Finite-size gap criteria for a qubit chain with a matrix-product ground state

On an infinite chain with the states |0⟩, |1⟩, Ω has amplitudes ⋯A(s₁)A(s₂)⋯, where
A(0) = [[0,2], [1,−1]]
A(1) = [[2,1], [−2,1]]
In H = Σhᵢ, each h projects 3 adjacent sites on the kernel of their density matrix in Ω. Bound the bulk gap Δ.

All bounds are rounded outwards (lower ones down, upper ones up). The percentage width comes from the printed bounds, as does the percentage after “at least”, which is rounded down.

The entries of A(s₁)A(s₂)A(s₃) give the 3-site states that occur in Ω:
(1,1): −2|000⟩ + 8|001⟩ + 2|010⟩ − 12|011⟩ + 3|100⟩ − 4|101⟩ + 3|110⟩ − 2|111⟩
(1,2): 6|000⟩ − 10|010⟩ − 2|011⟩ − |100⟩ + 4|101⟩ + |110⟩ + 5|111⟩
(2,1): 3|000⟩ − 8|001⟩ + 8|011⟩ − 5|100⟩ + 12|101⟩ − |110⟩ − 10|111⟩
(2,2): −5|000⟩ + 2|001⟩ + 8|010⟩ + 4|011⟩ + 7|100⟩ − 4|101⟩ − 11|110⟩ − 7|111⟩
They span 4 of 8 dimensions. Products of length 2 span all 2×2 matrices and 3 sites have exactly 4 zero-energy states. So on any longer stretch those differ only by their end indices, and Ω is the infinite chain's only one. The range of h is the orthogonal complement, spanned by these vectors:
2|000⟩ + |001⟩ + |010⟩ + |011⟩ + |100⟩ + |110⟩
2|000⟩ − |001⟩ + |010⟩ − |011⟩ − |100⟩ − |101⟩ − |110⟩
2|001⟩ − 2|010⟩ + 2|011⟩ − |100⟩ − 2|101⟩ + |110⟩ − 2|111⟩
|001⟩ + 2|010⟩ − |011⟩ − 2|100⟩ + 2|101⟩ − 2|110⟩ + 2|111⟩

H² is H plus anticommutators, and only those of overlapping terms can be negative. Projectors obey {h₁,h₂} ≥ −c(h₁ + h₂), where c² is the largest eigenvalue x < 1 of h₁h₂. Its distinct blocks with such an x above 0:
On the 16 states connected to |0000⟩ h₁ and h₂ have ranks 8 and 8; x = 0.105
So c ≤ 0.325, and likewise 0.183 at distance 2: H² ≥ (1 − 2Σc)H has coefficient −0.016 and fails.

Finite-size criteria. Let εₘ be the least nonzero level of m consecutive terms. Here ε₈ ≥ 0.6603, so for weights wⱼ the translates of (Σwⱼhⱼ)² sum to at least ε₈(Σwⱼ)²H/8, by Cauchy–Schwarz. That sum counts the products of terms n apart with weight qₙ = Σwⱼwⱼ₊ₙ. Compared with q₂H², it lacks only products of commuting terms, which are ≥ 0, and h² = h and {h,h′} ≤ h² + h′² bound its excess.
Knabe's flat weights: w = (1, 1, 1, 1, 1, 1, 1, 1), q = (8, 7, 6, 5, 4, 3, 2, 1), so 6H² + 4H ≥ (8²/8)·0.6603H, and Δ ≥ 0.213.
Gosset and Mozgunov's j(m + 1 − j): w = (4, 7, 9, 10, 10, 9, 7, 4), q = (492, 462, 392, 301, 206, 121, 56, 16), so 392H² + 240H ≥ (60²/8)·0.6603H, and Δ ≥ 0.145.

The transfer map E(X) = ΣA(s)XA(s)ᵀ is [[4,2,2,5], [−4,2,0,−1], [−4,0,2,−1], [5,−3,−3,2]] on X₁₁,X₁₂,X₂₁,X₂₂. From (x − 2)(x³ − 8x² + 5x − 74) = 0 its top eigenvalue is λ = 8.445, with left eigenvector L = [[1,−0.05934], [−0.05934,0.7942]] and right R = [[1,−0.8660], [−0.8660,1.582]]. The next in modulus is 2.96e^(±0.52πi), so the correlation length is 0.954.

One site has density matrix [[0.519,−0.285], [−0.285,0.481]]. A single mode Σₓe^(ikx)(Oₓ − ⟨O⟩)Ω is orthogonal to Ω, so Δ is at most its energy f/S, where f and S are the Fourier sums over all x of ⟨O₀†HOₓ⟩ and of the connected Cₓ = ⟨O₀†Oₓ⟩. Cₓ and S come from unrounded values. Leaving out each O that repeats a bound:
O | ⟨O⟩ | C₀, C₁, C₂ | f | k | S | Δ ≤
|0⟩⟨0| | 0.519 | 0.250, −0.0571, 0.0434 | 0.4084 − 0.1300 cos k + 0.1227 cos 2k | 2π/3 | 0.2801 | 1.48
|0⟩⟨1| | −0.285 | 0.400, 0.119, −0.000521 | 0.880 + 0.466 cos k + 0.0213 cos 2k | π/2 | 0.409 | 2.10
|1⟩⟨0| | −0.285 | 0.438, 0.119, −0.000521 | 0.461 + 0.176 cos k + 0.00773 cos 2k | 0 | 0.686 | 0.940
Optimizing a plane wave of one tensor B that replaces the A's on 1, 2, 3, 4, 5, 6 sites (4, 8, 16, 32, 64, 128 parameters, 0.1 s) gives Δ ≤ 0.7103, 0.7101, 0.7089, 0.7088, 0.7088, 0.7088 at k = π/2.

The lower bounds from each length follow. A semidefinite program also finds a γ for which H² − γH splits into positive m-term pieces and positive distant products, so Δ ≥ γ.
m | largest matrix | εₘ ≥ | Knabe | Gosset–Mozgunov | unknowns in the program | γ | seconds
3 | 32 | 0.6662 | none | none | 78 | 0.670 | 0.03
4 | 64 | 0.6223 | none | none | 406 | 0.696 | 0.2
5 | 128 | 0.6609 | none | none | 1830 | 0.7075 | 3
6 | 256 | 0.6586 | none | none | – | not run | 0.04
7 | 512 | 0.6691 | 0.136 | 0.0286 | – | not run | 0.2
8 | 1024 | 0.6603 | 0.213 | 0.145 | – | not run | 1

So 0.7075 ≤ Δ ≤ 0.7088, a width of 0.18% of the upper bound. The level ε₈ ≤ 0.6604, with 14, 21, 11, 4, 4, 11, 21, 14% of its energy on successive terms, lies at least 6.6% below Δ: the ends put it inside the bulk gap.

Multiplying A(0) by t and rebuilding h gives these brackets, from γ on 5 terms and B on 5 sites:
t | correlation length | Δ
1/3 | 7.02 | 0 to 0.00801
1/2 | 3.25 | 0.00898 to 0.0665
1 | 0.954 | 0.707 to 0.709
2 | 0.993 | 0.310 to 0.311
3 | 1.24 | 0.0978 to 0.0980